⁹⁶Zr in the d5/2–s1/2–d3/2–g7/2 shell model with pairing and quadrupole forces, spin 2

⁹⁶Zr is modelled as six neutrons outside an inert ⁹⁰Zr core, in the finite basis of the orbits 1d5/2, 2s1/2, 1d3/2 and 0g7/2 at ε = 0, 1.2, 2 and 2.2 MeV. They interact only through pairing of time-reversed states, with G = 0.2 MeV (so that a J = 0 pair in one orbit gains (j + ½)G), and the force −0.04 MeV·(r₁r₂/b²)² P₂(cos θ₁₂) between distinct nucleons, for oscillator orbitals of length b. Bound E, the lowest of the 512 levels with spin I = 2.

After allowing for any numerical error, bounds are rounded outwards (lower ones down, upper ones up). Gaps come from the printed numbers, and each set of other percentages is rounded to sum to 100%, counting any unlisted rest.

Some diagonal elements of the interaction V, in MeV:
d5/2–d5/2, J = 0, 2, 4: −0.88, −0.03, 0.14
d5/2–s1/2, J = 2, 3: −0.04, 0.22
d5/2–d3/2, J = 1…4: −0.17, −0.02, 0.20, −0.04
s1/2–s1/2, J = 0: −0.20
s1/2–d3/2, J = 1, 2: 0.22, 0.04
d3/2–d3/2, J = 0, 2: −0.64, 0.15
Between J = 0 pairs in d5/2, s1/2, d3/2, g7/2, V ≈ [−0.88, −0.73, −0.57, −0.72; −0.73, −0.20, −0.60, −0.40; −0.57, −0.60, −0.64, −0.83; −0.72, −0.40, −0.83, −1.09].

Average over all determinants of (d5/2)⁶. Pair counts times means of the unrounded V are 15·0.015 for d5/2–d5/2. With Σε = 0, this centroid, taken without regard to spin, is 0.23.

H is the sum over 15 pairs of V + (ε₁ + ε₂)/5, whose lowest eigenvalues are at least −2.203 (J = 0), −0.277 (J = 2), −0.011 (J = 4) and 0.042 (J = 0). So E ≥ 15·(−2.203) ≥ −33.05. By Yang's bound one pair state holds at most 6·16/(2·20) = 12/5 pairs, so filling the multiplets gives E ≥ (12/5)·(−2.203) + 12·(−0.277) + (3/5)·(−0.011) ≥ −8.62.

Minimizing ⟨H⟩ over two-body density matrices that obey necessary conditions gives a lower bound. Coupled to good angular momentum, the matrix has 94 entries, with ⟨I²⟩ = 6 (which fixes the spin only on average). D, Q and G require ⟨O†O⟩ ≥ 0 for O = aa, a†a† and a†a, and T1 and T2 require ⟨O†O + OO†⟩ ≥ 0 for a†a†a† and a†a†a, in blocks labelled by the rank of O. Where a row's optimum clearly violates a block not yet imposed, one is named.
conditions | blocks, largest size | E ≥ | gap | violated eigenvalue | time
D | 7, 8 | −19.57 | 766% | G(1): −2.2 | 50 ms
DQ | 14, 8 | −19.57 | 766% | G(1): −2.2 | 70 ms
DG | 15, 13 | −1.20 | 86% | T2(3/2): −0.086 | 0.1 s
DQG | 22, 13 | −1.20 | 86% | T2(3/2): −0.086 | 0.1 s
+T1 | 31, 28 | −1.15 | 84% | T2(1/2): −0.052 | 0.3 s
+T2 | 41, 89 | −0.81 | 71% | – | 3 s
From above, diagonalization (3,496 states, 0.3 s) gives 1.11. So −0.81 ≤ E ≤ 1.11 MeV, with the lower bound from the +T2 row, whose own certificate isn't printed. Gaps to that upper bound are shares of 2.70 MeV, the depth of V's lowest eigenvalue.

In the trial state, the DQG certificate's squares make up its gap of 2.31 MeV (G 69%, D 31%). Of its 8 G blocks, these matter most. Listed, from unrounded values, are the lowest eigenvalue at the DQ optimum, the MeV lost if the block is dropped, its squares' value in the trial state, and the main transitions in its leading square.
block | eigenvalue | loss | value | transitions
(1) | −2.18 | 0.85 | 0.30 | 37% d5/2→d5/2, 16% g7/2→d5/2, 13% s1/2→s1/2
(3) | −1.37 | 0.76 | 0.48 | 26% d3/2→d3/2, 20% d5/2→d5/2, 14% g7/2→g7/2
(2) | −1.43 | 0.26 | 0.60 | 27% d3/2→d5/2, 18% g7/2→d5/2, 14% s1/2→d5/2
(4) | −0.91 | 0.087 | 0.17 | 37% d3/2→d5/2, 34% g7/2→s1/2, 14% g7/2→d5/2

The orbits' occupations (uncertified), and the number of pairs in the fullest J = 0 state:
optimum | d5/2 | s1/2 | d3/2 | g7/2 | pairs
DQ | 2.47 | 1.09 | 0.98 | 1.47 | 10.17
DQG | 4.11 | 0.41 | 0.62 | 0.86 | 1.79
+T1 | 4.14 | 0.42 | 0.57 | 0.87 | 1.82
+T2 | 4.48 | 0.36 | 0.45 | 0.72 | 1.64
diagonalization | 4.09 | 0.76 | 0.55 | 0.60 | 0.86

The lowest level of each of these spins, with the same H, has these two lower bounds and upper bound:
I | DQG | +T2 | E ≤
0 | −1.33 | −0.99 | −0.89
2 | −1.20 | −0.81 | 1.11
4 | −0.80 | −0.20 | 1.51
6 | −0.06 | 0.83 | 1.90
8 | 1.07 | 2.28 | 3.85
10 | 2.59 | 4.21 | 4.61
Above the I = 0 level, I = 2 lies at 0.08 to 2.10, I = 4 lies at 0.69 to 2.50 and I = 6 lies at 1.72 to 2.89 MeV, and I = 8 and 10 lie above it too. A mixture of the I = 0 and 10 trial states has the same ⟨I²⟩ as I = 2 and an energy of at most −0.59, so no further positivity condition could lift that spin's bound above that energy.